CH₃ torsion in the ethylperoxy radical: the A–E splitting

The CH₃ group of the ethylperoxy radical (SMILES CCO[O]), with the dihedral O–O–C–C near 175°, turns about its C–C bond. In cm⁻¹, on 2π-periodic functions,

H = −6.34 d²/dφ² + V, V = 887(1 − cos 3φ)/2 + (1 − cos 6φ)/2.

V was fitted to B3LYP/def2-TZVPP energies along a relaxed scan, and F = 6.34 comes from the reduced moment of inertia; the rounded numbers define H.

H mixes the waves exp(imφ) only within a class of m modulo 3. Let E_A and E_E be the lowest levels for m ≡ 0 and m ≡ 1, and bound δ = E_E − E_A. All claims are about this model, not about experiment.

Bounds, including derived ones, are rounded outwards (lower ones down, upper ones up). Widths, ratios and the difference of two Ritz values come from the printed numbers.

With c = cos 3φ, V = 444.5 − 443.5c − c² ≥ 0. The positive function exp(bc) has local energy Hψ/ψ = V + 57.06(bc − b²(1 − c²)). At b = 1.85 that is 249.2122 − 337.939c + 194.2878c², least at c = 0.870, so by Barta's inequality both levels are at least 102.26.

In plane waves the diagonal is 6.34m² + 444, and m is coupled to m ± 3 by −221.75 and to m ± 6 by −0.25. For E_E keep the 5 waves m = −5, −2, 1, 4, 7, whose diagonal entries are 602.5, 469.36, 450.34, 545.44, 754.66. The lowest eigenvector of this block is about (0.260, 0.570, 0.649, 0.408, 0.142), and gives E_E ≤ 115.8.

Since V ≥ 0 and E_E ≤ 115.8, on the omitted waves H − E_E is at least the diagonal matrix 6.34m² − 115.8, which is 289.96 at m = −8, 518.2 at m = 10, 651.34 at m = −11 and 955.66 at m = 13, and larger beyond. Eliminating them (a Schur complement) therefore takes at most Σₘ H_am H_mb/(6.34m² − 115.8) from the block, as a matrix in a and b. The corners lose 221.75²/289.96 + 0.25²/651.34 = 169.59 at m = −5 and 221.75²/518.2 + 0.25²/955.66 = 94.892 at m = 7; the off-diagonal entries beside them lose 0.191 and 0.107, and the diagonal loses 0.000216 at m = −2 and 0.000121 at m = 4. With 96.4 subtracted from its diagonal, the lowered block has the positive pivots 336.5, 226.6, 136.6, 88.26, 3.6. So E_E ≥ 96.4.

Keeping more waves of least |m| in each class gives (fewer than 3 do not bound δ, and are left out):

waves | E_A | E_E | δ | width/final δ | time
3 | [−325, 158] | ≤ 162.0 | no bound | – | 5 ms
5 | [102.3, 114.3] | [96.4, 115.8] | [−18, 14] | 110000 | 20 ms
7 | [108.84, 109.28] | [108.70, 109.45] | [−0.6, 0.7] | 4600 | 30 ms
9 | [109.0000, 109.0089] | [108.997, 109.016] | [−0.012, 0.016] | 99 | 40 ms
11 | [109.002249, 109.002349] | [109.00250, 109.00275] | [0.00015, 0.00051] | 1.3 | 70 ms
13 | [109.00226751, 109.00226816] | [109.0025504, 109.0025524] | [0.0002822, 0.0002849] | 0.0095 | 90 ms
15 | [109.0022676019, 109.0022676045] | [109.0025507821, 109.0025507909] | [0.000283177, 0.000283189] | 4.2×10⁻⁵ | 100 ms

With 3 waves the omitted floor, 158.5 at |m| = 5, is not above the rounded upper bound 162, so E_E has no Schur bound. Barta's bound misses E_A by 6.7, or 24000 times δ, and the Schur bound overtakes it with 5 waves. The two levels' brackets separate with 11 waves. The difference of two Ritz values is no bound: with 9 waves it is 0.0071. For the ethylperoxy radical the splitting is 8.4894 to 8.4898 MHz, 4.47×10⁻⁵ of the free rotor's value 6.34 cm⁻¹.

Changing one thing at a time:

change | waves | E_A | δ | lower end/0.000283177
CD₃ (F = 3.69) | 19 | [83.852, 83.853] | [1.860×10⁻⁶, 1.861×10⁻⁶] | 0.00657
CT₃ (F = 2.79) | 21 | [73.163, 73.164] | [7.832×10⁻⁸, 7.834×10⁻⁸] | 0.000277
cos 6φ term dropped | 15 | [108.79, 108.80] | [0.000285192, 0.000285203] | 1.01
coefficient 887 lowered to 750 | 15 | [99.952, 99.953] | [0.0008830, 0.0008831] | 3.12
coefficient 887 raised to 1000 | 17 | [115.95, 115.96] | [0.0001173, 0.0001174] | 0.414

Without the term in cos 6φ H is Mathieu's operator with q = 887/57.06 ≈ 15.5450. The deep-well formula 342.36·√(2/π)·q^(3/4)·exp(−4√q) gives 0.0003026, which is 1.06 times the certified 0.000285192.

Gaps and ratios use the printed bounds unless stated. Intermediate decimals and uncertified values are each rounded from full precision. The final splitting is the row with 15 waves.